A strict-correlation bound on the ground state of five electrons hopping on 7 sites of a square lattice

A finite lattice model has five spin-½ electrons, at most two per site. The sites are A (1,0), B (0,1), C (1,1), D (2,1), E (1,2), F (2,2), G (3,2):

    A
  B C D
    E F G

The gate-screened pair energy 100(1/r − 1/√(r² + 9)) is rounded to w = 68, 41, 22, 18, 11, 9 at squared distances r² = 1, 2, 4, 5, 8, 10. A pair on one site has w = 210. An attraction −w to each of A and B (−210 on the site itself) gives the rounded site energies v = A −251, B −251, C −136, D −63, E −63, F −36, G −20. With n_i counting the particles on site i, the Hamiltonian is Ĥ = T + Σ v_i n_i + W, where W is the total repulsion and T hops with amplitude −t = −8 along the bonds AC, BC, CD, CE, DF, EF, FG. E₀ is its lowest eigenvalue.

Bounds are rounded outwards (lower ones down, upper ones up). Gaps come from the printed numbers.

The pair energies are
    A   B   C   D   E   F   G
A 210  41  68  41  22  18  11
B     210  68  22  41  18   9
C         210  68  68  41  18
D             210  41  68  41
E                 210  68  22
F                     210  68
G                         210

Upper bounds. Without hopping, the best configuration (list of occupied sites) is AABEG, with repulsion 210 + 41 + 22 + 11 + 41 + 22 + 11 + 41 + 9 + 22 = 430 and site energy −836, so E₀ ≤ −406. A trial vector from diagonalizing 735 states of least |S_z| gives E₀ ≤ −413.75, with ⟨n⟩ = A 1.95, B 1.18, C 0.11, D 0.01, E 0.72, F 0.07, G 0.95 (rounding makes them total 4.99). Gaps are relative to the 7.75 that hopping gains.

Lower bounds. For any potential u, Ĥ = (T + Σ (v_i + u_i) n_i) + (W − Σ u_i n_i). The first part describes free fermions, and is at least the sum of its lowest filled levels, which are rounded down here. The second is classical, and is at least its minimum over the 266 configurations.
1. Take u = 0. The filled levels sum to −2·252.11 − 2·251.00 − 136.65 = −1142.87. The classical minimum is 291, at ABDEG. So E₀ ≥ −851.87 (gap 5653%).
2. Take u = −v, which leaves bare hopping. The filled levels sum to −2·18.87 − 2·9.60 + 0.00 = −56.94. The classical minimum is 430 − 836 = −406, at AABEG. So E₀ ≥ −462.94 (gap 635%).
3. Take the mean field of the trial occupations, Σ_{j≠i} w_ij ⟨n_j⟩ + 105⟨n_i⟩, rounded and shifted: u = (134, 96, 139, 33, 45, 27, 0). The filled levels sum to −2·155.42 − 2·117.53 − 35.85 = −581.75. The classical minimum is 368 − 414 = −46, at ABCEG. So E₀ ≥ −627.75 (gap 2761%).
4. Maximize over u, which is Kohn–Sham theory with the strictly correlated functional, and round: u = (227.3, 227.3, 157.9, 61.9, 44.9, 43.6, 0). The filled levels sum to −2·27.38 − 2·23.73 − 23.70 = −125.92. The classical minimum is 656 − 952.8 = −296.8, at AABBF (tied with AABEG, ABBCG and ABBDG). So E₀ ≥ −422.72 (gap 116%).

Before u is rounded, mixtures of the free ground states and of the classical minima share one density, A 1.79, B 1.41, C 0.15, D 0.05, E 0.59, F 0.21, G 0.79 (uncertified; rounding makes them total 4.99). The gap of 8.97 has two sources: the trial vector lies 5.64 above step 4's sum of levels and 3.33 above its classical minimum. Eight of the vector's likeliest configurations are
configuration | repulsion W | Σu | W − Σu above its minimum | probability
AABEG | 430 | 726.8 | 0 | 0.677
AABBG | 624 | 909.2 | 11.6 | 0.141
AABCG | 545 | 839.8 | 2 | 0.060
ABCEG | 368 | 657.4 | 7.4 | 0.029
AABFG | 445 | 725.5 | 16.3 | 0.025
AABBF | 656 | 952.8 | 0 | 0.023
AABEF | 499 | 770.4 | 25.4 | 0.016
ABBCG | 543 | 839.8 | 0 | 0.011

Changing the hopping, with u optimized anew and each gap relative to that hopping's gain:
t | E₀ ≥, with u = 0 | E₀ ≥, best u | E₀ ≤ | gap
1 | −849.1 | −406.297 | −406.109 | 172%
5 | −850.2 | −413.19 | −408.84 | 153%
8 | −851.9 | −422.72 | −413.75 | 116%
15 | −859.1 | −455.49 | −434.26 | 75%
50 | −955.4 | −676.28 | −610.20 | 32%
100 | −1189.6 | −1018.15 | −923.91 | 18%